Interstitial ordering on the tetragonal lattice of chains, with V₁, V₂, V₃ and W

The infinite tetragonal lattice of chains consists of the integer points (x, y, z), with metric R² = 3x² + 3y² + z². Each site has an occupation n = 0 or 1, and H = Σ V nᵢnⱼ + Σ W nᵢnⱼnₖ, counting each pair once, with couplings labelled by symmetry class. The particles model guest atoms in the parallel tunnels of a framework, ignoring any lower symmetry of the host. W acts on every image of the straight row (0,0,0), (0,0,1), (0,0,2) (1 per site).

class | R² | example | pairs per site
1 | 1 | (0,0,0) to (0,0,1) | 1
2 | 3 | (0,0,0) to (1,0,0) | 2
3 | 4 | (0,0,0) to (1,0,1), Δz = ±1 | 4

Bound the least energy per site E₀ at each filling θ from 0 to 1, for (V₁, V₂, V₃, W) = (6, 4, 3, 1), (3, 1, 1, −1), (6, 2, 1, 1), (4, 1, 1, 1) and (10, 6, 4, 3).

With spatial averages θ = ⟨n⟩, P = ⟨nᵢnⱼ⟩ and T = ⟨nᵢnⱼnₖ⟩, the energy per site is E = V₁P₁ + 2V₂P₂ + 4V₃P₃ + WT. An inequality that holds in every state of a small cluster can be averaged over all the cluster's symmetry images. That makes it a linear constraint on these moments in any configuration, periodic or not. Below, a, b, c, … are the values on a cluster's sites, in order, and brackets give the classes of their pairs. Coexisting domains of two structures attain the chord between their points (θ, E). Kanamori's method proves a chord to be E₀ by writing E minus the chord as a sum of nonnegative terms.

For (6, 4, 3, 1), E = 6P₁ + 8P₂ + 12P₃ + T. A search of periodic cells suggests these structures, with moments (θ, P₁, P₂, P₃, T):
I: the empty lattice; (0, 0, 0, 0, 0); E = 0
II: particles only where 2x + 2y + z ≡ 0 mod 4 (4-site cell); (1/4, 0, 0, 0, 0); E = 0
III: particles only where 3x + 3y + z ≡ 0, 1 mod 6 (6-site cell); (1/3, 1/6, 0, 0, 0); E = 1
IV: particles only where x + y ≡ 0 mod 2 (2-site cell); (1/2, 1/2, 0, 0, 1/2); E = 7/2
V: vacancies only where 2x + 2y + z ≡ 0 mod 4 (4-site cell); (3/4, 1/2, 1/2, 1/2, 1/4); E = 53/4
VI: the full lattice; (1, 1, 1, 1, 1); E = 27

Chord I–II is exact, as E = 6P₁ + 8P₂ + 12P₃ + T ≥ 0.
On the rectangle a (0,0,0), b (1,0,0), c (0,0,1), d (1,0,1) [ac, bd in class 1; ab, cd in 2; ad, bc in 3], the integer N = a+b+c+d has ⟨N⟩ = 4θ and ⟨N²⟩ = 4θ + 4P₁ + 4P₂ + 4P₃, so (N−1)(N−2) ≥ 0 gives L₁ = 1 − 4θ + 2P₁ + 2P₂ + 2P₃ ≥ 0.
Chord II–III is exact, as E − (12θ − 3) = 3L₁ + 2P₂ + 6P₃ + T ≥ 0.
On the straight row a (0,0,0), b (0,0,1), c (0,0,2) [ab, bc in class 1; abc in T], L₂ = ⟨b(1−a)(1−c)⟩ = θ − 2P₁ + T ≥ 0.
Chord III–IV is exact, as E − (15θ − 4) = 4L₁ + L₂ + 4P₃ ≥ 0.
On (0,0,0), (1,0,1) [in class 3], L₃ = ⟨(1−a)(1−b)⟩ = 1 − 2θ + P₃ ≥ 0.
On the sites of L₁, N = a+b+c+d has ⟨N⟩ = 4θ and ⟨N²⟩ = 4θ + 4P₁ + 4P₂ + 4P₃, so (N−2)(N−3) ≥ 0 gives L₄ = 3 − 8θ + 2P₁ + 2P₂ + 2P₃ ≥ 0.
Chord IV–V is exact, as E − (39θ − 16) = L₂ + 4L₃ + 4L₄ ≥ 0.
On (0,0,0), (1,0,0) [in class 2], L₅ = ⟨(1−a)(1−b)⟩ = 1 − 2θ + P₂ ≥ 0.
On (0,0,0), (0,0,1) [in class 1], L₆ = ⟨(1−a)(1−b)⟩ = 1 − 2θ + P₁ ≥ 0.
Chord V–VI is exact, as E − (55θ − 28) = L₂ + 12L₃ + 8L₅ + 8L₆ ≥ 0.

So at chemical potential μ the ground state has θ = 1/4 for 0 < μ < 12, θ = 1/3 for 12 < μ < 15, θ = 1/2 for 15 < μ < 39 and θ = 3/4 for 39 < μ < 55. A linear program at fixed θ also bounds E₀, starting from the range that the one-site moment leaves each term alone (Fréchet's inequalities). The table gives its bound at the θ of II, III, IV and V as larger clusters are admitted, and the worst gap there, relative to the 25/8 by which IV beats a random arrangement with the same θ, which has E = 53/8.

θ | 1/4 | 1/3 | 1/2 | 3/4 | gap
each term alone (Fréchet) | 0 | 0 | 0 | 53/4 | 112%
plus L on ≤ 3 sites | 0 | 0 | 0 | 53/4 | 112%
plus L on ≤ 4 sites | 0 | 1 | 7/2 | 53/4 | 0

For (3, 1, 1, −1), E = 3P₁ + 2P₂ + 4P₃ − T. The candidates are:
I: θ = 0, E = 0
II: θ = 1/4, E = 0
VII: particles only where z ≡ 0 mod 2 (2-site cell); (1/2, 0, 1/2, 0, 0); E = 1
VIII: vacancies only at (0,0,0), with periods (0,0,2), (1,1,0), (1,−1,0) (4-site cell); (3/4, 1/2, 1/2, 1/2, 1/2); E = 4
VI: θ = 1, E = 8

On the sites of L₂, ⟨ab(1−c) + bc(1−a)⟩ = 2P₁ − 2T, so L₇ = P₁ − T ≥ 0.
Chord I–II is exact, as E = L₇ + 2P₁ + 2P₂ + 4P₃ ≥ 0.
Chord II–VII is exact, as E − (4θ − 1) = L₁ + L₇ + 2P₃ ≥ 0.
Chord VII–VIII is exact, as E − (12θ − 5) = 2L₃ + L₄ + L₇ ≥ 0.
Chord VIII–VI is exact, as E − (16θ − 8) = 4L₃ + 2L₅ + 2L₆ + L₇ ≥ 0.
So θ = 1/4 for 0 < μ < 4, θ = 1/2 for 4 < μ < 12 and θ = 3/4 for 12 < μ < 16. At θ = 1/2 the linear program's bound, with Fréchet's inequalities always kept, drops from 1 to 1/2 without L₇. No other single L matters there.

For (6, 2, 1, 1), E = 6P₁ + 4P₂ + 4P₃ + T. The candidates are:
I: θ = 0, E = 0
II: θ = 1/4, E = 0
IX: particles only where x + y + z ≡ 0 mod 2 (2-site cell); (1/2, 0, 0, 1/2, 0); E = 2
X: vacancies only where x + y − z ≡ 0 mod 3 (3-site cell); (2/3, 1/3, 1/3, 1/2, 0); E = 16/3
V: θ = 3/4, E = 29/4
VI: θ = 1, E = 15

Chord I–II is exact, as E = 6P₁ + 4P₂ + 4P₃ + T ≥ 0.
Chord II–IX is exact, as E − (8θ − 2) = 2L₁ + 2P₁ + T ≥ 0.
Chord IX–X is exact, as E − (20θ − 8) = 2L₄ + 2L₆ + T ≥ 0.
Chord X–V is exact, as E − (23θ − 10) = L₂ + 2L₄ + 4L₆ ≥ 0.
Chord V–VI is exact, as E − (31θ − 16) = L₂ + 4L₃ + 4L₅ + 8L₆ ≥ 0.
So θ = 1/4 for 0 < μ < 8, θ = 1/2 for 8 < μ < 20, θ = 2/3 for 20 < μ < 23 and θ = 3/4 for 23 < μ < 31.

For (4, 1, 1, 1), E = 4P₁ + 2P₂ + 4P₃ + T. The candidates are:
I: θ = 0, E = 0
II: θ = 1/4, E = 0
VII: θ = 1/2, E = 1
V: θ = 3/4, E = 21/4
VI: θ = 1, E = 11

Chord I–II is exact, as E = 4P₁ + 2P₂ + 4P₃ + T ≥ 0.
Chord II–VII is exact, as E − (4θ − 1) = L₁ + 2P₁ + 2P₃ + T ≥ 0.
On a (0,0,−1), b (0,0,0), c (1,0,0), d (0,0,1) [bc in 2; ac, cd in 3; abd in T], L₈ = ⟨abcd + a(1−b)(1−c)(1−d) + (1−a)(1−c)(1−d) + (1−a)(1−b)(1−c)⟩ = 2 − 5θ + P₂ + 2P₃ + T ≥ 0.
Chord VII–V is exact, as E − (17θ − 15/2) = L₃ + (1/2)L₄ + 3L₆ + L₈ ≥ 0.
Chord V–VI is exact, as E − (23θ − 12) = L₂ + 4L₃ + 2L₅ + 6L₆ ≥ 0.
So θ = 1/4 for 0 < μ < 4, θ = 1/2 for 4 < μ < 17 and θ = 3/4 for 17 < μ < 23.

For (10, 6, 4, 3), E = 10P₁ + 12P₂ + 16P₃ + 3T. The candidates are:
I: θ = 0, E = 0
II: θ = 1/4, E = 0
III: θ = 1/3, E = 5/3
VII: θ = 1/2, E = 6
V: θ = 3/4, E = 79/4
VI: θ = 1, E = 41

Chord I–II is exact, as E = 10P₁ + 12P₂ + 16P₃ + 3T ≥ 0.
Chord II–III is exact, as E − (20θ − 5) = 5L₁ + 2P₂ + 6P₃ + 3T ≥ 0.
On a (0,0,0), b (1,0,0), c (0,0,1), d (1,0,1), e (0,0,2), add these lines, whose means follow the arrows:
  −(a + b + d) → −3θ
  bd − ce → 0, in class 1
  ab → P₂
  ad + bc + de → 3P₃
  ace → T
Over 2⁵ states the least sum is −1, so L₉ = 1 − 3θ + P₂ + 3P₃ + T ≥ 0.
Chord III–VII is exact, as E − (26θ − 7) = 5L₁ + 2L₉ + T ≥ 0.
Chord VII–V is exact, as E − (55θ − 43/2) = L₃ + (9/2)L₄ + L₆ + 3L₈ ≥ 0.
Chord V–VI is exact, as E − (85θ − 44) = 3L₂ + 16L₃ + 12L₅ + 16L₆ ≥ 0.
So θ = 1/4 for 0 < μ < 20, θ = 1/3 for 20 < μ < 26, θ = 1/2 for 26 < μ < 55 and θ = 3/4 for 55 < μ < 85.

The searches whose results were kept took 0.1 s, with candidate clusters and inequalities already listed.